Deep tunnelling of CD₃ in (E)-crotonic acid

The CD₃ group of (E)-crotonic acid (SMILES C/C=C/C(=O)O), with the dihedrals O(terminal)–C–C–C near 0° and O–C–O–H near 0°, turns about its C–C bond. In cm⁻¹, on 2π-periodic functions,

H = −2.97 d²/dφ² + V, V = 661(1 − cos 3φ)/2 − 7(1 − cos 6φ)/2.

V was fitted to MP2/def2-TZVP energies along a relaxed scan, and F = 2.97 comes from the reduced moment of inertia; the rounded numbers define H.

The ground state, of energy E₀, has period 2π/3. The lowest level whose state gains a phase exp(2πi/3) over that angle lies higher by δ. Bound δ without subtracting two energies. All claims are about this model, not about experiment.

Bounds on E₀, δ and the integrals M and R are rounded outwards (lower ones down, upper ones up), but the tabulated q± and ψ± to the nearest. Ratios, percentages and bounds on δ come from the printed numbers.

Put θ = 3φ, let ψ be the ground state, and write M = ∫ψ² dθ and R = ∫ψ⁻² dθ over one period. Write the other state as fψ, with f(θ + 2π) = exp(2πi/3)f(θ). Then δ = min 26.73∫ψ²|f′|²/∫ψ²|f|². Over any period f changes by √3|f|, so by Cauchy–Schwarz 3|f|² ≤ R∫ψ²|f′|², and δ ≥ 80.19/(MR). Since 4·7 < 661, V rises all the way from θ = 0 to π, and ψ falls. Now try f = 1 + (exp(2πi/3) − 1)t, with t(θ) = R⁻¹∫₀^θ ψ⁻². It has |f|² = 1 − 3t(1 − t), and ψ²t ≤ θ/R up to π, so ∫ψ²|f|² ≥ M − 3π²/R and δ ≤ 80.19/(MR − 3π²).

A rough E₀ is enough. With c = cos θ, exp(2.3c) has local energy 182.0983 − 269.021c + 148.4017c² ≥ 60.1, which is Barta's lower bound. The state cos^8(θ/2) has ⟨c⟩ = 8/9 and energy 26.73·8²/60 + 661/18 − 7·17/(9·10) ≈ 28.51 + 36.72 − 1.32. So 60.1 ≤ E₀ ≤ 64.

Start at the barrier top with ψ = 1, ψ′ = 0, and follow ψ″ = qψ, q = (V − E₀)/26.73, into the well. By Sturm's comparison a larger q makes ψ larger. On 4 steps of 45°, use q₊ = (max V − 60.1)/26.73 or q₋ = (min V − 64)/26.73, with values of ψ± at each step's end:

θ | V | q₋ | q₊ | ψ₋ | ψ₊
180° to 135° | 661.0 to 560.7 | 18.58 | 22.48 | 14.8 | 20.7
135° to 90° | 560.7 to 323.5 | 9.708 | 18.73 | 203 | 649
90° to 45° | 323.5 to 93.3 | 1.096 | 9.854 | 832 | 9080
45° to 0° | 93.3 to 0.0 | −2.394 | 1.242 | held | 38200

The first entries are cosh(4.311π/4) and cosh(4.741π/4). ψ₋ is held constant from the step on which it would turn down, since the true ψ keeps rising. Integrating exactly, M ≤ 2∫ψ₊² ≤ 9.12×10⁸ and R ≤ 2∫ψ₋⁻² ≤ 0.465, which already proves δ ≥ 1.89×10⁻⁷ cm⁻¹. The table refines the steps, and its starred rows use 63.53 ≤ E₀ ≤ 63.531, from 11 plane waves and a Schur complement.

steps | M | R | δ | upper/lower | time
4 | [1520000, 9.12×10⁸] | [0.421, 0.465] | [1.89×10⁻⁷, 0.000126] | 670 | <1 ms
20 | [2.91×10⁷, 1.13×10⁸] | [0.4225, 0.4264] | [1.66×10⁻⁶, 6.53×10⁻⁶] | 3.9 | 3 ms
100 | [4.81×10⁷, 6.99×10⁷] | [0.4230, 0.4249] | [2.69×10⁻⁶, 3.95×10⁻⁶] | 1.47 | 7 ms
500 | [5.30×10⁷, 6.35×10⁷] | [0.4231, 0.4247] | [2.97×10⁻⁶, 3.58×10⁻⁶] | 1.21 | 40 ms
2500 | [5.41×10⁷, 6.23×10⁷] | [0.4231, 0.4247] | [3.03×10⁻⁶, 3.51×10⁻⁶] | 1.16 | 200 ms
2500* | [5.496×10⁷, 5.551×10⁷] | [0.424417, 0.424435] | [3.403×10⁻⁶, 3.438×10⁻⁶] | 1.010 | 200 ms
20000* | [5.5195×10⁷, 5.5265×10⁷] | [0.4244246, 0.4244271] | [3.4187×10⁻⁶, 3.4232×10⁻⁶] | 1.0013 | 1.3 s

At 2500 steps the rough E₀ accounts for 93% of ln(upper/lower). In the end E₀ is known to 0.001 cm⁻¹ and δ to 4.5×10⁻⁹, or 0.13% of itself; subtraction would need both levels to 11 digits (uncertified, it gives 3.4209×10⁻⁶). Half a tunnelling period of the CD₃ group in (E)-crotonic acid is about 4.9×10⁻⁶ s. Mathieu's deep-well formula 160.38·√(2/π)·s^(3/4)·exp(−4√s), with s = 661/26.73 ≈ 24.7288 and the term −7(1 − cos 6φ)/2 ignored, gives 3.26×10⁻⁶, or 0.954 times the lower bound.

Gaps and ratios use the printed bounds unless stated. Intermediate decimals and uncertified values are each rounded from full precision. The final bounds are the row with 20000 steps, and the worked staircase is the first row.